Choosing moments to bound the energy of benzothiophene in the Hubbard model

The molecule is C₈H₆S, with the SMILES c1ccc2sccc2c1. Its nine heavy atoms, numbered in that order, have one π orbital each, and the 10 bonds are 1–2–…–9, 1–9 and 4–8. The Hamiltonian is H = −t Σ hᵢⱼ + Σ εᵢnᵢ + U Σ nᵢ↑nᵢ↓, where hᵢⱼ = Σσ (c†ᵢσ cⱼσ + h.c.) hops along a bond. Here t = 1 and U = 3, so energies are in units of t. The site energy εᵢ is −2.5 on sulfur 5, and 0 elsewhere.

E₀ is the lowest energy of this finite lattice model with 10 π electrons. Which of 11 families of constraints raise a lower bound on it most cheaply?

Bounds are rounded outwards (lower ones down, upper ones up). Unless stated otherwise, gaps and percentages come from the printed numbers.

The Hückel levels are −3.269, −1.950, −1.356, −0.888, −0.615, 0.834, 1.123, 1.470 and 2.154, so 10 free electrons close a shell below a gap of 1.449, at a total of −16.16. With the interaction, the best determinant found, which breaks spin symmetry with |n↑ − n↓| up to 0.57, gives E₀ ≤ −7.6283, and a Lanczos vector of spin 0 over 15,876 determinants gives E₀ ≤ −8.6651. Their difference, 1.0368, serves as the correlation energy.

A ground state makes the matrix ⟨A†B⟩ positive semidefinite for A, B in any list of operators, and has ⟨A†(Σnᵢ − 10)⟩ = 0, so the least ⟨H⟩ under these conditions is a lower bound. The first list has 1, cᵢσ, nᵢ, nᵢ↑nᵢ↓, cᵢ↑cᵢ↓, the spins Sᵢ and their adjoints. Averaging over spin rotations leaves 270 unknown moments, and the bound is −13.1551. No state has the optimal moments found. They make atom 4 empty, single and double with probabilities p₀ = 0.000, p₁ = 1.000 and p₂ = 0.000, for which Cauchy–Schwarz limits √(⟨h₃₄⟩² + ⟨h₄₅⟩² + ⟨h₄₈⟩²) to √(8p₁)(√p₀ + √p₂) = 0.00, yet they have √(1.235² + 0.684² + 1.149²) = 1.82.

At atom 4 the equations of motion are
  [c₄↑, H] = −c₃↑ − c₅↑ − c₈↑ + 3n₄↓c₄↑,
  [n₄↓c₄↑, H] = 3n₄↓c₄↑ − (n₄↓c₃↑ − S⁻₄c₃↓ + c†₃↓c₄↑c₄↓) − (n₄↓c₅↑ − S⁻₄c₅↓ + c†₅↓c₄↑c₄↓) − (n₄↓c₈↑ − S⁻₄c₈↓ + c†₈↓c₄↑c₄↓).
They suggest some of these 11 candidates, each taken together with adjoints, spin-rotated images and i ↔ j:
- Hubbard operators: nᵢ↓cᵢ↑ on the 9 atoms
- bond hops: c†ᵢσ cⱼσ′ on the 10 bonds
- spin-dressed electrons: Sᶻᵢcⱼ↑ + S⁻ᵢcⱼ↓ on the 10 bonds
- charge-dressed electrons: nᵢcⱼ↑ on the 10 bonds
- pair-dressed holes: c†ⱼ↓cᵢ↑cᵢ↓ on the 10 bonds
- spin twists: Sᵢ×Sⱼ on the 10 bonds
- assisted hops: Σσ (nᵢ,−σ − ½)c†ᵢσ cⱼσ on the 10 bonds
- distant spin dressings: Sᶻᵢcₖ↑ + S⁻ᵢcₖ↓ on the 13 pairs i, k two bonds apart
- distant pair dressings: c†ₖ↓cᵢ↑cᵢ↓ on the 13 pairs i, k two bonds apart
- two-site density matrices: ρ ⪰ 0 on the 10 bonds
- three-site density matrices: ρ ⪰ 0 on the 13 connected triples

Each round tries every candidate left. The table gives the share of the remaining gap that it closes, and in brackets the moments that it adds. Of those that close at least 2% and a third of the round's largest share, the best per added moment is kept. A row ends when its family is kept, and too large means over 3500 moments. We stop after six rounds. Figures for sets whose bounds aren't printed use unrounded values.

candidate | round 1 | round 2 | round 3 | round 4 | round 5 | round 6
Hubbard operators | 89% (108) | 83% (78)
bond hops | 80% (397) | 70% (377) | 3% (377) | 6% (338) | 3% (278) | 4% (226)
spin-dressed electrons | 0% (337) | 41% (307) | 56% (447)
charge-dressed electrons | 54% (337) | 33% (307) | 24% (447) | 13% (716) | 11% (1006) | 17% (876)
pair-dressed holes | 48% (314) | 26% (294) | 9% (434) | 10% (703) | 9% (995) | 23% (852)
spin twists | 0% (45) | 18% (45) | 0% (45) | 5% (45) | 1% (45) | 1% (32)
assisted hops | 41% (709) | 27% (679) | 3% (666) | <0.1% (666) | 0.1% (666) | 0.1% (432)
distant spin dressings | 0% (506) | 16% (506) | 22% (625) | 38% (977)
distant pair dressings | 3% (466) | 10% (466) | 3% (622) | 9% (974) | 8% (1317) | too large
two-site density matrices | 34% (30)
three-site density matrices | 74% (953) | 61% (923) | 25% (884) | 18% (741) | 8% (689)

round | added | moments | largest block | seconds for the kept set | E₀ ≥ | gap/correlation energy
1 | two-site density matrices | 300 | 18 | 0.2 | −11.6278 | 286%
2 | Hubbard operators | 378 | 18 | 0.2 | −9.1719 | 49%
3 | spin-dressed electrons | 825 | 38 | 0.8 | −8.8902 | 22%
4 | distant spin dressings | 1802 | 64 | 4.0 | −8.8052 | 14%
5 | three-site density matrices | 2491 | 64 | 13 | −8.7943 | 12%
6 | pair-dressed holes | 3343 | 84 | 26 | −8.7643 | 9.6%

The spin-dressed electrons work together with the two-site density matrices: they raise the bound by under 0.001 in round 1, but by 1.229 in round 2. Once the Hubbard operators are in, the gain from bond hops falls from 2.067 to 0.015. Leaving one family out of the final set multiplies its gap by 1.00 (two-site density matrices), 3.5 (Hubbard operators), 1.91 (spin-dressed electrons), 1.52 (distant spin dressings), 1.28 (three-site density matrices) and 1.30 (pair-dressed holes).

Here are some uncertified moments of the optima found, beside the trial state's. Some spin correlations are left out.

moment | round 1 | round 2 | round 6 | trial state
⟨n₁⟩ | 0.998 | 1.035 | 1.024 | 1.025
⟨n₂⟩ | 1.018 | 1.030 | 1.020 | 1.021
⟨n₃⟩ | 1.009 | 1.033 | 1.032 | 1.030
⟨n₄⟩ | 1.057 | 1.032 | 1.028 | 1.024
⟨n₅⟩ | 1.748 | 1.703 | 1.707 | 1.711
⟨n₁↑n₁↓⟩ | 0.069 | 0.144 | 0.152 | 0.160
⟨n₂↑n₂↓⟩ | 0.079 | 0.139 | 0.150 | 0.158
⟨n₃↑n₃↓⟩ | 0.073 | 0.134 | 0.157 | 0.162
⟨n₄↑n₄↓⟩ | 0.092 | 0.152 | 0.177 | 0.182
⟨n₅↑n₅↓⟩ | 0.749 | 0.709 | 0.716 | 0.721
⟨h₁₂⟩ | 1.353 | 1.128 | 1.095 | 1.093
⟨h₁₉⟩ | 1.325 | 1.204 | 1.238 | 1.258
⟨h₂₃⟩ | 1.327 | 1.187 | 1.225 | 1.250
⟨h₃₄⟩ | 1.208 | 1.058 | 1.064 | 1.048
⟨h₄₅⟩ | 0.761 | 0.803 | 0.804 | 0.800
⟨S₁·S₂⟩ | – | – | −0.254 | −0.241
⟨S₁·S₉⟩ | – | – | −0.324 | −0.322
⟨S₂·S₃⟩ | – | – | −0.318 | −0.316
⟨S₃·S₄⟩ | – | – | −0.228 | −0.209

The mean occupations per one-electron orbital, each rounded on its own, are:

level | round 1 | round 2 | round 6 | trial state
−3.269 | 1.997 | 1.989 | 1.970 | 1.970
−1.950 | 1.993 | 1.958 | 1.923 | 1.925
−1.356 | 1.991 | 1.891 | 1.899 | 1.895
−0.888 | 1.990 | 1.797 | 1.863 | 1.873
−0.615 | 1.985 | 1.709 | 1.819 | 1.847
0.834 | 0.010 | 0.290 | 0.187 | 0.164
1.123 | 0.010 | 0.190 | 0.141 | 0.130
1.470 | 0.014 | 0.116 | 0.118 | 0.117
2.154 | 0.011 | 0.061 | 0.082 | 0.080

With the multipliers checked in interval arithmetic, the families kept give −8.7643 ≤ E₀ ≤ −8.6651.